Zero-range trimers of two identical ⁵²Cr bosons and one ⁵³Cr atom

Two identical ⁵²Cr bosons and one ⁵³Cr atom are at rest in the continuum, with orbital angular momentum L = 0. Units are such that ħ²/2m = 1 and 52/53. The ⁵²Cr–⁵³Cr and ⁵²Cr–⁵²Cr pairs have zero-range s-wave forces, which act only while the third particle's wave number q is below Λ = 1. The scattering length is a₁ = −50, −100, −3000, ∞, 1000, 100 or 40 for the first, with a₂ = ∞. Enclose the trimers' energies E = −B.

Bounds and ranges are rounded outwards (lower ends down, upper ends up), with λ and each entry of Schur's maximum rounded up. Percentage excesses and successive ratios come from the printed bounds.

Counting levels. Below the dimer threshold, the number of levels under −B equals the number of eigenvalues above 1 of the Skorniakov–Ter-Martirosian kernel K(q, q′) on 0 < q < Λ (Birman–Schwinger). With k = ħ²/2m, a pair ij and its spectator l have kinetic energy κp² + νq², where κ = kᵢ + kⱼ and ν = kₗ + kᵢkⱼ/κ, and d(q) is the pair's inverse scattering amplitude. Passing a particle k from a pair κ to a pair κ′ contributes w/(π sin φ) times the Legendre function Q₀(z) = artanh(1/z), where sin φ = k/√(κκ′) and w counts the exchanges:
⁵²Cr–⁵³Cr has κ = 105/53 and ν = 157/105, so d₁(q) = √(0.7547q² + (53/105)B) − 1/a₁;
⁵²Cr–⁵²Cr has κ = 2 and ν = 157/106, so d₂(q) = √(0.7406q² + (1/2)B) − 1/a₂;
w = 1 and sin φ ≈ 0.4952 give K₁₁ ≈ 0.6427 Q₀[((105/53)q² + (105/53)q′² + B)/((104/53)qq′)]/√(d₁(q) d₁(q′));
w = √2 and sin φ ≈ 0.5024 give K₁₂ ≈ 0.8961 Q₀[(2q² + (105/53)q′² + B)/(2qq′)]/√(d₁(q) d₂(q′)).
K is symmetric, and its other blocks vanish. These decimals are rounded, and everything is calculated from the unrounded κ, ν and sin φ.

Scale invariance. At B = 1/a = 0 and without the cut-off, each block multiplies q^(is − 1/2) by 2w sinh(φs)/[s sin 2φ cosh(πs/2)], with q measured in units of √κ. At s = 0 these form the matrix [1.2042, 1.7136; 1.7136, 0], whose top eigenvalue is at most λ = 2.419. It falls to 1 at s₀ ∈ [1.00625, 1.00626], so when every a is infinite there is an Efimov tower, with energy ratios tending to exp(2π/s₀) ≈ 515.0. Since Q₀ is positive and falls as B grows, Schur's test rules out levels below −B if d(q) ≥ λq√(ν/κ) for all q < Λ. Take a₁ = 100, where the threshold is at B ≈ 0.0001981. The worst q is Λ, so B ≤ max of κ(λΛ√(ν/κ) + 1/a)² − νΛ², that is of 7.34 and 7.19.

Sharper tests. A trace of K² or K⁴ below 1 also excludes levels. For two-sided bounds, K is interpolated at n Gauss points on each of about 5 panels (more at shallower depths). Analyticity bounds the error in the Hilbert–Schmidt norm by a δ ∝ 3⁻ⁿ, and no eigenvalue moves by more. For the lowest level:
test | B ≥ | B ≤ | its excess over the best lower bound | time
Schur's test | – | 7.34 | 10736% | <0.01 s
tr K² < 1 | – | 0.109 | 61% | 0.06 s
tr K⁴ < 1 | – | 0.0721 | 6.4% | 0.06 s
n = 7, δ ≈ 0.074 | 0.030 | 0.10 | 48% | 0.1 s
n = 10, δ ≈ 0.0027 | 0.0667 | 0.0688 | 1.6% | 0.09 s
n = 14, δ ≈ 3.4×10⁻⁵ | 0.067726 | 0.067752 | 0.019% | 0.1 s
n = 19, δ ≈ 1.4×10⁻⁷ | 0.06773885 | 0.06773910 | 0.00037% | 0.1 s
At that level K's largest eigenvalues in size are about 1.000, −0.498, 0.195, −0.097 and 0.038; all but the 1 are slack in the traces. The leading eigenvector is 67% ⁵²Cr–⁵³Cr and 33% ⁵²Cr–⁵²Cr. As the depth below threshold shrinks, the three highest eigenvalues rise (uncertified; the trace runs over all, unrounded):
depth | first | second | third | tr K²
7 | 0.0461 | 0.00019 | 9.9×10⁻⁷ | 0.002655
0.7 | 0.3911 | 0.0230 | 0.00150 | 0.1918
0.07 | 0.9913 | 0.1914 | 0.0364 | 1.274
0.007 | 1.470 | 0.4978 | 0.1543 | 3.027
0.0007 | 1.826 | 0.8470 | 0.3426 | 5.155
7×10⁻⁶ | 2.408 | 1.361 | 0.6467 | 9.534
7×10⁻⁸ | 2.621 | 1.465 | 0.7056 | 11.03

The spectrum, with n = 19 (14 for the last column) and up to five levels. Depths are measured from the threshold.
a₁ | threshold B | depths of the levels | any other is shallower than
−50 | 0 | [0.05388, 0.05389] | 1×10⁻⁹
−100 | 0 | [0.05831, 0.05832]; [2.315×10⁻⁷, 2.318×10⁻⁷] | 1×10⁻⁹
−3000 | 0 | [0.06277, 0.06278]; [0.0001126, 0.0001127]; [2.315×10⁻⁸, 2.316×10⁻⁸] | 1×10⁻⁹
∞ | 0 | [0.062928, 0.062929]; [0.00011968, 0.00011969]; [2.3239×10⁻⁷, 2.3241×10⁻⁷] | 1×10⁻⁹
1000 | 1.981×10⁻⁶ | [0.06339, 0.06340]; [0.0001403, 0.0001404]; [4.632×10⁻⁷, 4.633×10⁻⁷] | 1×10⁻⁹
100 | 0.0001981 | [0.06754, 0.06755]; [0.0002504, 0.0002505] | 2×10⁻⁸
40 | 0.001238 | [0.07408, 0.07409]; [0.0002187, 0.0002188] | 1×10⁻⁷
At a = ∞ successive ratios lie in [525.7, 525.9] and [514.9, 515.1], against the limit of about 515.0.